A particle in a polyiamond of 40 triangles

·· ·· ·· ·· ·· ▲A ·· ·· ·· ··
·· ·· ▲B ▼C ▲D ▼E ▲F ▼G ·· ··
▼H ▲I ▼J ▲K ▼L ▲M ▼N ▲O ▼P ··
▲Q ▼R ▲S ▼T ▲U ▼V ▲W ▼X ▲Y ▼Z
▼a ·· ▼b ▲c ▼d ▲e ▼f ▲g ▼h ··
·· ·· ▲i ▼j ▲k ▼l ▲m ▼n ·· ··

These equilateral triangles of side 1 are joined along their common edges. Bound the lowest eigenvalue λ₁ of the continuum −∇² with hard walls. Which corners limit the accuracy?

Bounds are rounded outwards (lower ones down, upper ones up), and the tabulated levels μ are rounded down. Gaps come from the printed bounds.

The area is 10√3, so Faber–Krahn gives λ₁ ≥ 1.048. Along the three lattice directions, chord lengths ℓ are at most (5, 5, 5) in M, U and V; (5, 5, 4) in J, K, L, N, T, W and d; (5, 4, 4) in I, O, R, S, X, c, e and f. Each chord costs at least π²/ℓ², |∇ψ|² is 2/3 of the three squared derivatives' sum, and no triangle, listed or not, has a smaller Σ1/ℓ² than the first, so λ₁ ≥ (2π²/3)(1/25 + 1/25 + 1/25) ≥ 0.7895.

Crouzeix–Raviart functions are linear on each triangle and match only at edge midpoints. Their lowest level μ obeys μu = 16u − 4s, where s sums u over the other edges of an edge's two triangles. By Collatz–Wielandt, the largest s/u for any positive u on the 49 inner edges bounds μ from below:

edge | u | s | s/u ≤
AE | 22 | 43 + 39 = 82 | 3.728
BC | 18 | 33 + 34 = 67 | 3.723
BJ | 33 | 18 + 41 + 63 = 122 | 3.697
CD | 34 | 18 + 43 + 64 = 125 | 3.677
DE | 43 | 22 + 34 + 64 + 39 = 159 | 3.698
DL | 64 | 34 + 43 + 78 + 84 = 239 | 3.735
EF | 39 | 22 + 43 + 25 + 54 = 144 | 3.693
FG | 25 | 39 + 54 = 93 | 3.720
FN | 54 | 39 + 25 + 78 + 59 = 201 | 3.723
HI | 21 | 41 + 36 = 77 | 3.667
IJ | 41 | 33 + 21 + 36 + 63 = 153 | 3.732
IR | 36 | 21 + 41 + 24 + 46 = 132 | 3.667
JK | 63 | 33 + 41 + 78 + 80 = 232 | 3.683
KL | 78 | 64 + 63 + 80 + 84 = 291 | 3.731
KT | 80 | 63 + 78 + 69 + 89 = 299 | 3.738
LM | 84 | 64 + 78 + 78 + 94 = 314 | 3.739
MN | 78 | 54 + 84 + 94 + 59 = 291 | 3.731
MV | 94 | 84 + 78 + 97 + 91 = 350 | 3.724
NO | 59 | 54 + 78 + 31 + 56 = 219 | 3.712
OP | 31 | 59 + 56 = 115 | 3.710
OX | 56 | 59 + 31 + 72 + 46 = 208 | 3.715
QR | 24 | 36 + 7 + 46 = 89 | 3.709
Qa | 7 | 24 | 3.429
RS | 46 | 36 + 24 + 69 + 41 = 170 | 3.696
ST | 69 | 80 + 46 + 41 + 89 = 256 | 3.711
Sb | 41 | 46 + 69 + 38 = 153 | 3.732
TU | 89 | 80 + 69 + 97 + 86 = 332 | 3.731
UV | 97 | 94 + 89 + 86 + 91 = 360 | 3.712
Ud | 86 | 89 + 97 + 63 + 72 = 321 | 3.733
VW | 91 | 94 + 97 + 72 + 76 = 339 | 3.726
WX | 72 | 56 + 91 + 76 + 46 = 269 | 3.737
Wf | 76 | 91 + 72 + 68 + 53 = 284 | 3.737
XY | 46 | 56 + 72 + 19 + 25 = 172 | 3.740
YZ | 19 | 46 + 25 = 71 | 3.737
Yh | 25 | 46 + 19 + 28 = 93 | 3.720
bc | 38 | 41 + 63 + 38 = 142 | 3.737
cd | 63 | 86 + 38 + 38 + 72 = 234 | 3.715
cj | 38 | 38 + 63 + 17 + 22 = 140 | 3.685
de | 72 | 86 + 63 + 68 + 52 = 269 | 3.737
ef | 68 | 76 + 72 + 52 + 53 = 253 | 3.721
el | 52 | 72 + 68 + 27 + 25 = 192 | 3.693
fg | 53 | 76 + 68 + 28 + 26 = 198 | 3.736
gh | 28 | 25 + 53 + 26 = 104 | 3.715
gn | 26 | 53 + 28 + 14 = 95 | 3.654
ij | 17 | 38 + 22 = 60 | 3.530
jk | 22 | 38 + 17 + 27 = 82 | 3.728
kl | 27 | 52 + 22 + 25 = 99 | 3.667
lm | 25 | 52 + 27 + 14 = 93 | 3.720
mn | 14 | 26 + 25 = 51 | 3.643

So μ ≥ 16 − 4×86/23 = 24/23, from XY. Liu's bound 1/λ₁ ≤ 1/μ + (0.1893h)² allows for what such functions miss on triangles of side h. With h = 1 it gives λ₁ ≥ 1.005. From above, take a continuous piecewise linear ψ with these values on the lattice with h = 1/2, where dots lie on the wall:

                         ·
                       ·   ·
             ·   ·   ·   2   ·   ·   ·
           ·   3   5   6   5   2   ·
 ·   ·   ·   5   9  11  10   7   ·   ·   ·
   ·   2   6  10  14  15  13   8   3   ·
     ·   5  10  14  17  17  13   8   ·   ·   ·
   ·   2   6  12  16  18  16  12   6   2   ·
 ·   0   ·   7  13  16  17  14   9   4   ·
   ·   ·   ·   7  12  14  13  10   5   ·
     ·       ·   6   9  10   8   5   ·
           ·   2   4   5   5   3   ·
         ·   ·   ·   ·   ·   ·   ·

With Σψ² = 5742 and Σψψ′ = 15833 over neighbouring pairs, λ₁ ≤ 32(17226 − 15833)/(17226 + 15833) ≤ 1.349. On finer meshes, the same two methods give:

h | edges | μ | lower | upper | gap/upper | time
1/2 | 218 | 1.207 | 1.194 | 1.339 | 11% | 20 ms
1/4 | 916 | 1.2418 | 1.238 | 1.291 | 4.1% | 30 ms
1/8 | 3752 | 1.255 | 1.254 | 1.275 | 1.6% | 0.1 s
1/16 | 15184 | 1.26043 | 1.2602 | 1.2680 | 0.62% | 1.6 s (also bounding λ₂ to λ₅)

The finest mesh also proves λ₂ ≥ ρ = 2.85. For a normalized trial state u of energy Λ < ρ and a field σ with div σ = −Λu, let η² = ∫|σ − ∇u|². Lehmann–Goerisch gives 1/λ₁ ≤ 1/Λ + ρη²/(Λ²(ρ − Λ)).

degree | triangles | η² | lower | upper Λ | gap/upper | time
2 | 160 | 0.0143 | 1.248 | 1.2742 | 2.1% | 20 ms
4 | 160 | 0.0036 | 1.2598 | 1.2663 | 0.51% | 40 ms
2 | 312, graded | 0.0020 | 1.2622 | 1.2658 | 0.28% | 30 ms
4 | 464, graded | 1.7×10⁻⁵ | 1.264052 | 1.2640832 | 0.0025% | 0.1 s

At a corner of angle θ, ψ grows as r to the power 180°/θ. With degree 4 and no grading, the small triangles that touch singular corners hold these shares of η²:

corner shared by | angle | exponent | share
FGNOP | 300° | 3/5 | 35.3%
OPXYZ | 300° | 3/5 | 32.2%
QRSab | 300° | 3/5 | 18.0%
bcij | 240° | 3/4 | 3.8%
ACDE | 240° | 3/4 | 3.4%
BHIJ | 240° | 3/4 | 3.2%
AEFG | 240° | 3/4 | 1.9%
HIQR | 240° | 3/4 | 1.8%
the other three together | – | – | 0.1%

The rest of the mesh holds 0.3%.